Four strictly correlated electrons in a dot of 11 squares

In the continuous plane, the density ρ is constant on unit squares, listed with their lowest corners: A (2,0) 0.2, B (3,0) 0.2, C (1,1) 0.5, D (2,1) 0.3, E (3,1) 0.2, F (0,2) 0.9, G (1,2) 0.6, H (2,2) 0.3, J (3,2) 0.2, K (1,3) 0.4, L (3,3) 0.2. Pairs at distance d repel with w = 1/d. V is the least mean repulsion of any plan, a joint distribution of the 4 positions with density ρ.

Bounds on V are rounded outwards (lower ones down, upper ones up). Gaps come from the printed numbers.

With ∫rρ = (7.5, 8.8) and ∫r²ρ ≈ 41.27, the mean d² of a pair is at most (2/3)(41.27 − 133.69/4) ≈ 5.23, which would need a fixed centre of mass. As w is falling and convex in d², V ≥ 2.623.

A plan on cell centres becomes a continuous one, with the same distances, when all particles slide together across their cells. This one gives V ≤ 3.397:
probability | cells | d² | repulsion, rounded
0.1 | AFGH | 8, 5, 4, 1, 4, 1 | 0.354 + 0.447 + 0.500 + 1.000 + 0.500 + 1.000 = 3.801
0.1 | AFGJ | 8, 5, 5, 1, 9, 4 | 0.354 + 0.447 + 0.447 + 1.000 + 0.333 + 0.500 = 3.081
0.1 | BCFH | 5, 13, 5, 2, 2, 4 | 0.447 + 0.277 + 0.447 + 0.707 + 0.707 + 0.500 = 3.085
0.1 | BCGK | 5, 8, 13, 1, 4, 1 | 0.447 + 0.354 + 0.277 + 1.000 + 0.500 + 1.000 = 3.578
0.2 | CEFK | 4, 2, 4, 10, 8, 2 | 0.500 + 0.707 + 0.500 + 0.316 + 0.354 + 0.707 = 3.084
0.1 | CFHK | 2, 2, 4, 4, 2, 2 | 0.707 + 0.707 + 0.500 + 0.500 + 0.707 + 0.707 = 3.828
0.1 | DFGJ | 5, 2, 2, 1, 9, 4 | 0.447 + 0.707 + 0.707 + 1.000 + 0.333 + 0.500 = 3.694
0.2 | DFGL | 5, 2, 5, 1, 10, 5 | 0.447 + 0.707 + 0.447 + 1.000 + 0.316 + 0.447 = 3.364

For a lower bound, take any plan and round each coordinate up or down at random, independently and without bias, to a mesh of spacing h. That adds a variance of h²/6 on average, so if w″ ≤ κ the repulsion rises by at most κh²/6 for each pair and axis, or 2κh² in all. Lowering 1/d to (3c² − d²)/(2c³) for d < c makes κ = 2/c³. Whatever the plan, each cell's weight goes equally to its corners, giving node occupations m. So for any potential u on the nodes, the rounded plan costs at least the mesh bound, Σmu + min(repulsion − Σu), minimized over all their configurations. For h = 1 and c = 2.2, with an optimal u rounded:
y = 0, x = 2, 3, 4: m = 0.05, 0.1, 0.05; u = 0.269, 0.198, 0
y = 1, x = 1, 2, 3, 4: m = 0.125, 0.25, 0.225, 0.1; u = 0.585, 0.649, 0.507, 0.206
y = 2, x = 0, 1, 2, 3, 4: m = 0.225, 0.5, 0.425, 0.25, 0.1; u = 0.491, 0.8, 0.884, 0.677, 0.297
y = 3, x = 0, 1, 2, 3, 4: m = 0.225, 0.475, 0.325, 0.175, 0.1; u = 0.452, 0.723, 0.763, 0.556, 0.237
y = 4, x = 1, 2, 3, 4: m = 0.1, 0.1, 0.05, 0.05; u = 0.395, 0.417, 0.247, 0.043
Rounded down, Σmu is 2.3982 and the minimum is 0.2624, with particles at (1, 1), (3, 2), (0, 3) and (3, 3).

Finer meshes, with upper bounds from sliding plans across cells of side h (the best of which stands for V in gap/V), give
h | nodes | c | mesh bound | 2κh², rounded up | V ≥ | V ≤ | gap/V | time
1 | 21 | 2.2 | 2.660 | 0.376 | 2.284 | 3.397 | 35% | 0.04 s
1/2 | 63 | 1.7 | 2.947 | 0.204 | 2.743 | 3.183 | 14% | 0.8 s
1/3 | 127 | 1.6 | 3.001 | 0.109 | 2.892 | 3.138 | 7.8% | 9 s

Averages over the finest plan (uncertified):
one electron in | the others' centre | nearest neighbour
A, around (2.5, 0.5) | (1.7, 2.6) | 2.0
B, around (3.5, 0.5) | (1.5, 2.5) | 2.2
C, around (1.5, 1.5) | (2.0, 2.4) | 1.4
D, around (2.5, 1.5) | (1.7, 2.6) | 1.6
E, around (3.5, 1.5) | (1.3, 2.4) | 1.9
F, around (0.5, 2.5) | (2.3, 2.1) | 1.3
G, around (1.5, 2.5) | (2.0, 2.2) | 1.3
H, around (2.5, 2.5) | (1.7, 1.9) | 1.5
J, around (3.5, 2.5) | (1.2, 2.2) | 1.9
K, around (1.5, 3.5) | (1.9, 1.7) | 1.5
L, around (3.5, 3.5) | (1.5, 2.0) | 2.2